Bounds on the charge gap of cyclooctatetraene in the Pariser–Parr–Pople model

The molecule is C₈H₈, with the SMILES C1=CC=CC=CC=C1. Its eight carbons, numbered in that order, have one π orbital each, and the eight bonds are 1–2–…–8 and 1–8. The Hamiltonian is H = −t Σ hᵢⱼ + U Σ nᵢ↑nᵢ↓ + Σ Vᵢⱼ(nᵢ − 1)(nⱼ − 1), where hᵢⱼ = Σσ (c†ᵢσ cⱼσ + h.c.) hops along a bond. Here t = 2.4 eV and U = 8 eV. The geometry is idealized as flat, with bonds of 1.4 Å and regular rings. The last sum has each pair of atoms once. At r Å apart, Vᵢⱼ is the screened form U/(2√(1 + 0.6117r²)) rounded to 0.01 eV, which at the shortest distances gives 2.70 eV at 1.40 Å, 1.77 eV at 2.59 Å and 1.42 eV at 3.38 Å.

E(N) is the lowest energy of this finite lattice model with N π electrons and any spin. We bound Δ = E(9) + E(7) − 2E(8), the model's ionization energy less its electron affinity.

Bounds are rounded outwards (lower ones down, upper ones up). Differences and percentages come from the printed numbers.

The Hückel levels are ±4.800, ±3.394 (twice) and 0 (twice) eV, so eight free electrons leave an open shell, with two in the two orbitals at 0 eV. The interaction alone is least for occupations such as 11111110, 11111111 and 21111111, with 7, 8 and 9 electrons. The graph is bipartite, so particle–hole symmetry gives E(9) = E(7) + 8 eV.

energy | N = 7 | N = 8 | N = 9 | second difference
free electrons | −23.176 | −23.176 | −23.176 | 0.000
least interaction energy | 0 | 0 | 8 | 8
best determinant found (upper bounds) | −15.440 | −13.729 | −7.440 | 4.578
Lanczos vector (upper bounds) | −16.750 | −14.998 | −8.750 | 4.496

The Lanczos vectors have spins 1/2, 0 and 1/2. To prove Δ > 0, lower bounds on E(7) and E(9) must add up to more than 2×(−14.998) = −29.996 eV. For each N we minimize ⟨H⟩ over moments for which ⟨A†B⟩ is a positive semidefinite matrix and ⟨A†(Σnᵢ − N)⟩ = 0, averaging over the 16 permutations of the atoms that preserve H, and verify the dual solution in interval arithmetic. For N = 7 and 9 every multiplet has a member with total Sᶻ = ½, so that is fixed too. Rung 0 draws A and B from 1, cᵢσ, nᵢ, nᵢ↑nᵢ↓, cᵢ↑cᵢ↓ and the spins Sᵢ, and each later rung adds a family, all together with adjoints, spin-rotated images and i ↔ j.

rung | added | most moments | seconds | E(7) ≥ | E(8) ≥ | E(9) ≥ | Δ ≥ | Δ ≤
0 | – | 43 | 0.3 | −23.837 | −23.177 | −15.837 | −9.678 | 20.854
1 | nᵢ↓cᵢ↑ on the 8 atoms | 59 | 0.3 | −19.309 | −17.286 | −11.309 | −0.622 | 9.072
2 | c†c and cc on all 28 pairs (the D, Q and G conditions) | 276 | 5.2 | −17.241 | −15.399 | −9.241 | 3.514 | 5.298
3 | Sᶻᵢcⱼ↑ + S⁻ᵢcⱼ↓ on the 8 bonds | 308 | 5.7 | −17.235 | −15.319 | −9.235 | 3.526 | 5.138
4 | nᵢcⱼ↑ on the 8 bonds | 363 | 6.9 | −17.217 | −15.276 | −9.217 | 3.562 | 5.052
5 | c†ⱼ↓cᵢ↑cᵢ↓ on the 8 bonds | 437 | 7.5 | −17.147 | −15.216 | −9.147 | 3.702 | 4.932
6 | Sᶻᵢcₖ↑ + S⁻ᵢcₖ↓ on the 8 pairs i, k two bonds apart | 532 | 10 | −17.094 | −15.195 | −9.094 | 3.808 | 4.890
7 | the spin-½ parts of c†cc, one factor per atom, on the 8 connected triples | 911 | 38 | −16.997 | −15.124 | −8.997 | 4.002 | 4.748

Rung 2 is the first to prove Δ > 0. By the last, eight electrons are favoured over both 7 and 9 for every chemical potential between −14.998 + 16.997 = 1.999 and −8.997 + 14.998 = 6.001 eV. The last brackets on the three energies are 0.247, 0.126 and 0.247 eV wide, which makes that on Δ 0.746 eV wide, or 17% of the trial states' |Δ|.

Rung 7 gives these bounds when it is told less about the sector.

rung 7 with | E(7) ≥ | E(8) ≥ | E(9) ≥ | Δ ≥ | Δ ≤
no condition on Sᶻ | −17.132 | −15.124 | −9.132 | 3.732 | 4.748
only ⟨Σnᵢ⟩ = N | −17.132 | −15.125 | −9.132 | 3.732 | 4.750

These are some of the last rung's uncertified moments, with the symmetry-averaged trial states' in brackets.

moment | N = 7 | N = 8 | N = 9
⟨n₁⟩ | 0.875 (0.875) | 1.000 (1.000) | 1.125 (1.125)
Σ⟨nᵢ↑nᵢ↓⟩ | 0.882 (0.947) | 1.125 (1.150) | 1.882 (1.948)

For the plain Hubbard model on the same graph, in units of t, rung 7 gives:

model | E(7) | E(8) | E(9) | Δ ≥ | trial Δ | Δ ≤
Hubbard, U = 1t | [−8.298, −8.286] | [−7.962, −7.952] | [−7.298, −7.286] | 0.308 | 0.332 | 0.352
Hubbard, U = 2t | [−7.220, −7.168] | [−6.602, −6.568] | [−5.220, −5.168] | 0.696 | 0.800 | 0.868
Hubbard, U = 4t | [−5.769, −5.597] | [−4.688, −4.603] | [−1.769, −1.597] | 1.668 | 2.012 | 2.182